Landau levels with both Rashba and Dresselhaus coupling

An electron in the continuum plane has H = ½π² + 0.2(σ_xπ_y − σ_yπ_x) + ½(σ_xπ_x − σ_yπ_y) + 0.25σ_z, with π = p + 0.25(−y, x) for a field B = 0.5, Pauli matrices σ and ħ = m = e = 1. With n the Landau index, the parity (−1)ⁿσ_z is conserved. Enclose E, the second Landau level of parity +1.

Bounds, including intermediate ones, are rounded outwards (lower ones down, upper ones up). Relative gaps come from the printed numbers.

The state (n, σ_z) has energy ½(n + ½) + 0.25σ_z. The Rashba term joins (n, ↑) to (n + 1, ↓), with the squared element 2·0.5·0.2²(n + 1) = 0.04(n + 1). The Dresselhaus term joins (n, ↓) to (n + 1, ↑), with 0.25(n + 1). The sector is a chain with energies aᵢ and bonds bᵢ from i to i + 1:
i | n, spin | aᵢ | bᵢ²
0 | 0, ↑ | 0.5 | 0.04
1 | 1, ↓ | 0.5 | 0.5
2 | 2, ↑ | 1.5 | 0.12
3 | 3, ↓ | 1.5 | 1
4 | 4, ↑ | 2.5 | 0.2
5 | 5, ↓ | 2.5 | 1.5
6 | 6, ↑ | 3.5 | 0.28
7 | 7, ↓ | 3.5 | 2
8 | 8, ↑ | 4.5 | 0.36
9 | 9, ↓ | 4.5 | 2.5

Cutting the chain gives upper bounds. For lower bounds, Cauchy–Schwarz trades each bond b of the tail for shifts −w and −b²/w of its two sites. If the tail then stays above ε, there are at most as many levels below ε as negative pivots dᵢ = aᵢ − ε − bᵢ²/dᵢ₊₁.

Keep 4 sites, with w alternating between 0.56 and 0.15 from b₃ on. Site 4 becomes 2.5 − 0.15 − 1/0.56 ≥ 0.564, and site 5 becomes 2.5 − 0.56 − 0.2/0.15 ≥ 0.606. Every two sites these rise by 0.11 and 0.47. At ε = 0.548:
  d₃ = 0.952 − 0.56 ≈ 0.392
  d₂ = 0.952 − 0.12/0.392 ≈ 0.64588
  d₁ = −0.048 − 0.5/0.64588 ≈ −0.82214
  d₀ = −0.048 + 0.04/0.82214 ≈ 0.00065
With one negative pivot, E ≥ 0.548. The plain cut at ε = 0.560 has
  d₃ = 0.94
  d₂ = 0.94 − 0.12/0.940 ≈ 0.81234
  d₁ = −0.06 − 0.5/0.81234 ≈ −0.67551
  d₀ = −0.06 + 0.04/0.67551 ≈ −0.00079
With two negative pivots, E ≤ 0.560.

Keep 8 sites, with w alternating between 0.54 and 0.11 from b₇ on. Site 8 becomes 4.5 − 0.11 − 2/0.54 ≥ 0.6862962, and site 9 becomes 4.5 − 0.54 − 0.36/0.11 ≥ 0.6872727. Every two sites these rise by 0.074 and 0.27. At ε = 0.5489027:
  d₇ = 2.9510973 − 0.54 ≈ 2.4110973
  d₆ = 2.9510973 − 0.28/2.4110973 ≈ 2.8349676025
  d₅ = 1.9510973 − 1.5/2.8349676025 ≈ 1.421990724
  d₄ = 1.9510973 − 0.2/1.421990724 ≈ 1.810449406
  d₃ = 0.9510973 − 1/1.810449406 ≈ 0.398748255
  d₂ = 0.9510973 − 0.12/0.398748255 ≈ 0.650155544
  d₁ = −0.0489027 − 0.5/0.650155544 ≈ −0.81794944
  d₀ = −0.0489027 + 0.04/0.81794944 ≈ 0.000000078
With one negative pivot, E ≥ 0.5489027. The plain cut at ε = 0.5489081 has
  d₇ = 2.9510919
  d₆ = 2.9510919 − 0.28/2.9510919 ≈ 2.85621176
  d₅ = 1.9510919 − 1.5/2.85621176 ≈ 1.42592076
  d₄ = 1.9510919 − 0.2/1.42592076 ≈ 1.81083165
  d₃ = 0.9510919 − 1/1.81083165 ≈ 0.39885945
  d₂ = 0.9510919 − 0.12/0.39885945 ≈ 0.650234041
  d₁ = −0.0489081 − 0.5/0.650234041 ≈ −0.817861997
  d₀ = −0.0489081 + 0.04/0.817861997 ≈ −0.000000093
With two negative pivots, E ≤ 0.5489081.

In exact arithmetic, with gaps relative to the cyclotron energy 0.5:
sites | first w | lower | upper | relative gap | seconds
2 | 0.72 | 0.44 | 0.71 | 0.54 | 0.04
3 | 0.39 | 0.543 | 0.567 | 0.048 | 0.04
4 | 0.56 | 0.548 | 0.560 | 0.024 | 0.04
5 | 0.15 | 0.5487 | 0.5506 | 0.0038 | 0.03
6 | 0.53 | 0.54890 | 0.54940 | 0.0010 | 0.03
8 | 0.54 | 0.5489027 | 0.5489081 | 1.1e-5 | 0.03
10 | 0.52 | 0.548903003 | 0.548903026 | 4.6e-8 | 0.04

The eigenstate's weights on sites 0 to 7 are about 0.8319, 0.0497, 0.0588, 0.0444, 0.0136, 0.0013, 2.5e-4 and 1.2e-5 (uncertified). They give ⟨σ_z⟩ ≈ 0.809.

The first three levels of each parity:
parity | level | lower | upper
+1 | 1 | 0.04071 | 0.04072
+1 | 2 | 0.54890 | 0.54891
+1 | 3 | 0.80571 | 0.80572
−1 | 1 | −0.22136 | −0.22135
−1 | 2 | 0.41218 | 0.41219
−1 | 3 | 1.14107 | 1.14108
The ground level has parity −1, and the first gap lies between 0.26206 and 0.26208, against 0.5 without spin–orbit coupling.